Bounds on the charge gap of isobenzofuran in the Pariser–Parr–Pople model

The molecule is C₈H₆O, with the SMILES c1ccc2cocc2c1. Its nine heavy atoms, numbered in that order, have one π orbital each, and the 10 bonds are 1–2–…–9, 1–9 and 4–8. The Hamiltonian is H = −t Σ hᵢⱼ + Σ εᵢnᵢ + U Σ nᵢ↑nᵢ↓ + Σ Vᵢⱼ(nᵢ − zᵢ)(nⱼ − zⱼ), where hᵢⱼ = Σσ (c†ᵢσ cⱼσ + h.c.) hops along a bond. Here t = 2.4 eV and U = 11.26 eV. The site energy εᵢ is −12 eV on oxygen 6, and 0 elsewhere. The core charge zᵢ is 2 on atom 6, and 1 elsewhere. The geometry is idealized as flat, with bonds of 1.4 Å and regular rings. The last sum has each pair of atoms once. At r Å apart, Vᵢⱼ is Ohno's form U/√(1 + (Ur/14.4)²) rounded to 0.01 eV, which at the shortest distances gives 7.59 eV at 1.40 Å, 5.54 eV at 2.265 Å and 5.25 eV at 2.425 Å.

E(N) is the lowest energy of this finite lattice model with N π electrons and any spin. We bound Δ = E(11) + E(9) − 2E(10), the model's ionization energy less its electron affinity.

Bounds are rounded outwards (lower ones down, upper ones up). Differences and percentages come from the printed numbers.

The Hückel levels are −12.9320, −5.1403, −2.9641, −2.8645, −0.7079, 1.1964, 3.0401, 3.1079 and 5.2645 eV, so 10 free electrons close a shell below a gap of 1.9043 eV. Atom by atom, the frontier orbitals are (0.26, −0.26, −0.34, 0.16, 0.54, 0, −0.54, −0.16, 0.34) at −0.7079 eV and (0.27, 0.27, −0.40, −0.07, 0.50, −0.18, 0.50, −0.07, −0.40) at 1.1964 eV. The interaction alone is least for occupations such as 111120201, 111120211 and 211120211, with 9, 10 and 11 electrons.

energy | N = 9 | N = 10 | N = 11 | second difference
free electrons | −48.5097 | −49.2176 | −48.0212 | 1.9043
least interaction energy | −4.35 | −2.3 | 9.86 | 10.11
best determinant found (upper bounds) | −33.844 | −31.522 | −21.251 | 7.949
Lanczos vector (upper bounds) | −34.815 | −32.718 | −22.195 | 8.426

The Lanczos vectors have spins 1/2, 0 and 1/2. To prove Δ > 0, lower bounds on E(9) and E(11) must add up to more than 2×(−32.718) = −65.436 eV. For each N we minimize ⟨H⟩ over moments for which ⟨A†B⟩ is a positive semidefinite matrix and ⟨A†(Σnᵢ − N)⟩ = 0, averaging over the symmetry (1↔2, 3↔9, 4↔8, 5↔7), and verify the dual solution in interval arithmetic. For N = 9 and 11 every multiplet has a member with total Sᶻ = ½, so that is fixed too. Rung 0 draws A and B from 1, cᵢσ, nᵢ, nᵢ↑nᵢ↓, cᵢ↑cᵢ↓ and the spins Sᵢ, and each later rung adds a family, all together with adjoints, spin-rotated images and i ↔ j.

rung | added | most moments | seconds | E(9) ≥ | E(10) ≥ | E(11) ≥ | Δ ≥ | Δ ≤
0 | – | 263 | 0.5 | −41.629 | −39.696 | −28.200 | −4.393 | 22.382
1 | nᵢ↓cᵢ↑ on the 9 atoms | 375 | 0.7 | −38.820 | −36.481 | −26.076 | 0.540 | 15.952
2 | c†c and cc on all 36 pairs (the D, Q and G conditions) | 2811 | 128 | −35.139 | −32.955 | −22.468 | 7.829 | 8.900
3 | Sᶻᵢcⱼ↑ + S⁻ᵢcⱼ↓ on the 10 bonds | 3125 | 148 | −35.137 | −32.953 | −22.467 | 7.832 | 8.896
4 | nᵢcⱼ↑ on the 10 bonds | 3734 | 149 | −35.118 | −32.938 | −22.454 | 7.864 | 8.866

Rung 1 is the first to prove Δ > 0. By the last, 10 electrons are favoured over both 9 and 11 for every chemical potential between −32.718 + 35.118 = 2.400 and −22.454 + 32.718 = 10.264 eV. From rung 2 on, the interaction provably widens the free gap of 1.9043 eV. The last brackets on the three energies are 0.303, 0.220 and 0.259 eV wide, which makes that on Δ 1.002 eV wide, or 12% of the trial states' |Δ|.

Rung 2 gives these bounds when it is told less about the sector.

rung 2 with | E(9) ≥ | E(10) ≥ | E(11) ≥ | Δ ≥ | Δ ≤
no condition on Sᶻ | −35.322 | −32.955 | −22.638 | 7.476 | 8.900
only ⟨Σnᵢ⟩ = N | −35.323 | −32.956 | −22.642 | 7.471 | 8.902

These are some of the last rung's uncertified moments, with the symmetry-averaged trial states' in brackets.

moment | N = 9 | N = 10 | N = 11
⟨n₁⟩ | 0.913 (0.916) | 1.017 (1.017) | 1.122 (1.120)
⟨n₃⟩ | 0.852 (0.847) | 1.008 (1.005) | 1.176 (1.182)
⟨n₄⟩ | 1.066 (1.075) | 1.036 (1.037) | 1.007 (0.998)
⟨n₅⟩ | 0.898 (0.886) | 1.141 (1.141) | 1.326 (1.331)
⟨n₆⟩ | 1.541 (1.552) | 1.597 (1.601) | 1.739 (1.739)
Σ⟨nᵢ↑nᵢ↓⟩ | 1.845 (1.964) | 2.361 (2.436) | 3.012 (3.112)